Bose–Bose mixture on the kagome lattice at filling 1/4 + 1/4

Each site of the infinite kagome lattice (corner-sharing triangles) holds any number of bosons a and b, with n = n_a + n_b. A site has 4 neighbours.
H = −Σ_⟨ij⟩ K_ij + Σ u_i, with K_ij = a_i†a_j + ½b_i†b_j + h.c. and u = 15n_a(n_a − 1) + 15n_b(n_b − 1) − (15/2)n_a n_b.
Bound e, the lowest energy per site at mean density ⟨n_a⟩ = 1/4 and ⟨n_b⟩ = 1/4.

Bounds and percentage ranges are rounded outwards (lower ends down, upper ends up), and the tail's coefficients down. Gaps and other percentages come from the printed numbers.

Anderson's bound writes H as a sum of overlapping cluster Hamiltonians h, each at least its lowest level. A chemical potential handles the density: replacing u by v = u + 5.41n shifts e by 2.705. Each h conserves N = Σ n, so small N can be diagonalized (levels at or near the minimum are rounded down, to certified floors). For the tail of large N, h is bounded by a sum of one-site floors, since K_ij ≤ κ_i + κ_j with κ = n_a + ½n_b, and minimizing over the composition gives u ≥ (45/8)n² − 15n. Of the coefficients of n_a and n_b, the lower is used for n.
A bond has h = −K₁₂ + ¼(v₁ + v₂). On |a, b⟩, |ab, 0⟩ (symmetrized) it is [2.705, −3/2; −3/2, 0.83]. For N = 0…4 the lowest levels, with their (N_a, N_b), are 0, 0.353 (1, 0), −0.0014 (1, 1), 1.045 (1, 2), 1.028 (2, 2). For whole n the floor is 1.40625n² − 3.3975n ≥ 3n − 7.17 on each end, so h ≥ 3N − 14.34, which is at least 0.66 from N = 5 on. So e ≥ −2.705 + 2 × (−0.0014) ≥ −2.708.

For the star of bonds around a site, let h be 0.7u + 3.5n_a + 2.59n_b at the centre, plus the mean of 0.3u + 2.06n_a + 0.94n_b − 2K over its 4 neighbours. For N = 0…7 the lowest levels, with their (N_a, N_b), are 0, 0.133 (0, 1), −0.0539 (1, 1), −0.002 (1, 2), −0.0546 (2, 2), −0.018 (2, 3), 0.023 (3, 3), 0.078 (3, 4), and none is below 0.192 from there to N = 14. For whole n the floor is 3.9375n² − 9n ≥ 1.8n − 6.8625 on the centre and 0.42187n² − 1.14n ≥ 1.8n − 5.02317 on each of 4 tips, so h ≥ 1.8N − 26.956, which is at least 0.044 from N = 15 on. The stars add up to H with u replaced by u + 5.56n_a + 3.53n_b, so e ≥ −2.2725 − 0.0546 ≥ −2.328.

Trial states bound e from above. The best Gutzwiller product of one-site states that was found has probabilities P(0), P(1), … ≈ 0.675, 0.152, 0.172, 0.001, <0.001, … with |⟨a⟩| = 0.36 and |⟨b⟩| = 0.35. From its unrounded amplitudes, on-site energy −1.266 and hopping −0.778 give e ≤ −2.044. Products of clusters of 2 sites, holding 1/4 of the bonds, give −2.066. Those of 3 sites, holding 1/2 of the bonds, give −2.099.

In the table, a cluster's bonds first have equal weights within a class, each with its share of its ends. Then each u, n_a, n_b and bond gets its own weight. The chemical potential is optimized for every entry. Sectors up to the listed N are certified one by one, on symmetric states, which hold the lowest level by Perron–Frobenius. A star's rim is the bonds among its tips. An asterisk means that the tail's floor is reached, so a higher N could do better. Gaps from the reweighted bounds to −2.099 are relative to T = 0.761, the size of the hopping energy in the cluster product.
clusters | sites | N ≤ | states in the largest sector | e ≥ (equal) | e ≥ (reweighted) | gap | seconds
bonds | 2 | 18 | 50 | −2.707 | −2.707 | 80% | 0.6
pairs of adjacent bonds | 3 | 8 | 117 | −2.543 | −2.514 | 55% | 0.5
triangles | 3 | 8 | 42 | −2.514 | −2.514 | 55% | 0.1
stars | 5 | 16 | 12604 | −2.363 | −2.327 | 30% | 25
stars with their rims | 5 | 13 | 9576 | −2.381 | −2.328* | 30% | 18

Once averaged over the lattice's symmetries, a state has the same ⟨n⟩, ⟨u⟩ and ⟨K⟩ throughout each class, and reweighting exploits that. The optimum of the equally weighted stars has these uncertified averages:
part | averages | its best share of the class's u or K
α: 1 site of degree 4 | ⟨n⟩ = 0.67, ⟨u⟩ = −1.89 | 0.70
β: 4 sites of degree 1 | ⟨n⟩ = 0.33, ⟨u⟩ = −0.93 | 0.30
4 bonds α–β | ⟨K⟩ = 0.48 | 1.00
After reweighting, ⟨u⟩ = −1.37 on sites and ⟨K⟩ = 0.48 on bonds. Leaving the weights of n or of u unoptimized gives −2.357 or −2.354. With all weights free, also making equivalent sites agree on every P(n) up to n = 4 gives −2.325. At the reweighted optimum (−2.327) the 5-site cluster has N = 2 and 4 with weights 0.75 and 0.25, and P(n) ≈ 0.685, 0.131, 0.184, <0.001, … on a site of degree 4, against 0.683, 0.135, 0.181, 0.001, <0.001, … in the cluster product. Thus −2.325 ≤ e ≤ −2.099, and the Gutzwiller bound is too high by 7.2% to 37% of T.

With the hopping scaled by s, using reweighted pairs of adjacent bonds:
s | e ≥ | Gutzwiller e ≤
1/4 | −1.916 | −1.874
1/2 | −2.044 | −1.874
3/4 | −2.251 | −1.895
5/4 | −2.813 | −2.266
3/2 | −3.135 | −2.525
2 | −3.818 | −3.103
As e is concave in s, the true hopping energy at s = 1 is at least (−3.818 + 2.099)/1 = −1.719 and at most (−2.099 + 1.916)/0.75 = −0.244.